Moment hierarchy for the spin-1 Heisenberg model on a four-coordinated tetragonal net, J = (−0.8, 1)

Spins 1 sit on an infinite four-coordinated tetragonal net. Its 3D cell has four sites (A1 to A4), and A2(0,1,0) is A2 shifted by (0,1,0) cells. Each cell's eight bonds form two symmetry classes:
class 1, J₁ = −0.8: A1–A2(0,1,0), A1–A3(0,0,1), A2–A4(−1,0,1), A3–A4(1,1,0) (making chains)
class 2, J₂ = 1: A1–A2, A1–A3, A2–A4, A3–A4 (making squares)
H = Σ J Sᵢ·Sⱼ counts each bond once, with ħ = 1. Bound the ground-state energy per site, e.

Bounds and proved ranges are rounded outwards (lower ends down, upper ends up), and a tiny safety margin can shift even round values. Gaps and percentages come from the printed numbers.

Let c₁, c₂ be the means of ⟨S·S⟩ over each class. Then e = −0.8 c₁ + c₂. Adding angular momenta shows −c₁ ≥ −1 on a bond and 2c₂ ≥ −3 on a two-arm star (A1, A2, A3). Multiplying by 0.8 and 0.5 and summing gives e ≥ −2.3000.

Any state bounds e from above. These repeat a unit along the given cell vectors, perhaps with commuting or disjoint gates on top, so that interval arithmetic can evaluate them on the infinite lattice.
optimized unit | repeated by | e ≤
eight unentangled spins | (1,1,−1) (1,0,0) (0,1,1) | −1.8 + 10⁻⁶
eight spins with 16 commuting gates exp(−iθSᶻSᶻ), one a bond, in local axes | (1,1,−1) (1,0,0) (0,1,1) | −1.9544
two 8-site clusters | (1,2,0) (1,0,0) (1,0,−2) | −1.9712
two 8-site clusters joined by five 3-site gates | (2,0,0) (1,1,−1) (0,1,1) | −1.9717

The matrix ⟨P†Q⟩ over any list of operators is positive semidefinite in every state. A ground state averaged over symmetries keeps its energy, so entries can be equated under translations and 8 point operations, and many vanish or coincide by spin symmetries and time reversal. Optimizing over the remaining entries, or moments, is a semidefinite program, whose dual certificate is verified in interval arithmetic. The list is centred on A1, with 1 included, and reach is the sum of an operator's sites' distances from the centre, in bonds. For example, with A1, A2(0,1,0), A2 as sites 0 to 2, the matrix's real part, summed over components, includes
P \ Q | S₀ | S₁ | S₂ | iS₀×S₁ | iS₀×S₂
S₀ | 2 | c₁ | c₂ | −c₁ | −c₂
S₁ | c₁ | 2 | ⟨S₁·S₂⟩ | c₁ | 0
S₂ | c₂ | ⟨S₁·S₂⟩ | 2 | 0 | c₂
iS₀×S₁ | −c₁ | c₁ | 0 | 4 − c₁ − ⟨(S₀·S₁)²⟩ | 2⟨S₁·S₂⟩ − Re⟨(S₀·S₁)(S₀·S₂)⟩
iS₀×S₂ | −c₂ | 0 | c₂ | 2⟨S₁·S₂⟩ − Re⟨(S₀·S₁)(S₀·S₂)⟩ | 4 − c₂ − ⟨(S₀·S₂)²⟩

rung | operators added (how many) | moments | e ≥ | relative gap to −1.9717 | uncertified c₁, c₂ | seconds
1 | Sᵢ to reach 1 (5) | 6 | −3.6001 | 83% | 2.00, −2.00 | <0.1
2 | Sᵢ to reach 3 (46) | 111 | −3.6001 | 83% | 2.00, −2.00 | <0.1
3 | Sᵢ·Sⱼ on bonds to reach 3 (16) | 155 | −3.6001 | 83% | 2.00, −2.00 | <0.1
4 | Sᵢ×Sⱼ on bonds to reach 5 (48) | 590 | −2.0709 | 5.0% | 0.92, −1.33 | 0.3
5 | rank-2 SᵢSⱼ on bonds to reach 3 (16) | 590 | −2.0708 | 5.0% | 0.92, −1.33 | 0.2
6 | products of spins two steps apart to reach 2 (51) | 1235 | −2.0235 | 2.6% | 0.90, −1.31 | 1
7 | three-spin products to reach 2 (24) | 1390 | −2.0182 | 2.4% | 0.89, −1.31 | 2
8 | Sᵢ to reach 5 (209); three-spin products to reach 4 (76) | 4494 | −2.0046 | 1.7% | 0.89, −1.30 | 42
Rank 2 is the symmetric traceless part of the tensor product, and pairs two steps apart get all three products. Three-spin products live on connected triples, as Sᵢ(Sⱼ·Sₖ) and Sᵢ·(Sⱼ×Sₖ). The levels of a bond require −c₁ ≥ −1, but rungs 1, 2 and 3 have −2.00, −2.00 and −2.00. Rung 4 has −0.92.

Starting from rung 7's −2.0182, each group of operators is either dropped or extended by one shell, and the extensions' gains were used to choose rung 8:
operators | e ≥ if dropped | next reach (how many) | moments | e ≥ if extended
Sᵢ | −2.0765 | 4 (109) | 2090 | −2.0113
Sᵢ·Sⱼ on bonds | −2.0266 | 5 (48) | 1742 | −2.0179
Sᵢ×Sⱼ on bonds | −2.0838 | 7 (136) | 2884 | −2.0124
rank-2 SᵢSⱼ on bonds | −2.0182 | 5 (48) | 1742 | −2.0182
products of spins two steps apart | −2.0365 | not run | – | –
three-spin products | −2.0235 | 3 (72) | 2047 | −2.0150
Dropping Sᵢ×Sⱼ on bonds costs most, 0.0656 or 141% of that rung's gap. Of the extensions that were run, that of Sᵢ gains most, 0.0069 or 15% of that rung's gap.

Rung 8 raises the −2.3000 worked out above to −2.0046, with a separate certificate that isn't printed. So −2.0046 ≤ e ≤ −1.9717, which is 0.1717 to 0.2046 below the unentangled state's −1.8. Quantum Monte Carlo on 1152 sites at temperature 1/20 gives an uncertified −1.9866 ± 0.0003, 55% of the way from the lower bound to the upper. Minimizing and maximizing a mean under rung 7 and e ≤ −1.9717 bounds it too.
symmetry-averaged mean | rung 8, uncertified | best trial state | proved range
c₁ | 0.886 | 0.878 | 0.725 to 0.979
c₂ | −1.295 | −1.269 | −1.392 to −1.188
S·S on A1–A4 (2 steps) | 0.996 | not run | ≥ 0.882
S·S on A1–A4(0,1,0) (2 steps) | −0.911 | not run | −1.077 to −0.697
S·S on A1–A2(1,1,0) (3 steps) | 0.879 | not run | ≥ 0.534
S·S on A1–A2(1,0,0) (3 steps) | −0.882 | not run | −1.185 to −0.437
S·S on A1–A4(0,1,1) (4 steps) | 0.883 | not run | not run

At other values of the spin S, rung 7 and a state with commuting gates, its repeating unit and angles chosen afresh for each row, give these bounds, beside the rung's uncertified means, all divided by S²:
S | e/S² ≥ | e/S² ≤ | relative gap | c₁ | c₂ | S·S on A1–A4
1/2 | −2.3084 | −2.1496 | 7.4% | 0.72 | −1.73 | 0.99
3/2 | −1.9371 | −1.8992 | 2.0% | 0.93 | −1.19 | 1.00
2 | −1.8996 | −1.8731 | 1.4% | 0.95 | −1.14 | 1.00
5/2 | −1.8781 | −1.8578 | 1.1% | 0.96 | −1.11 | 1.00
3 | −1.8642 | −1.8478 | 0.89% | 0.97 | −1.09 | 1.00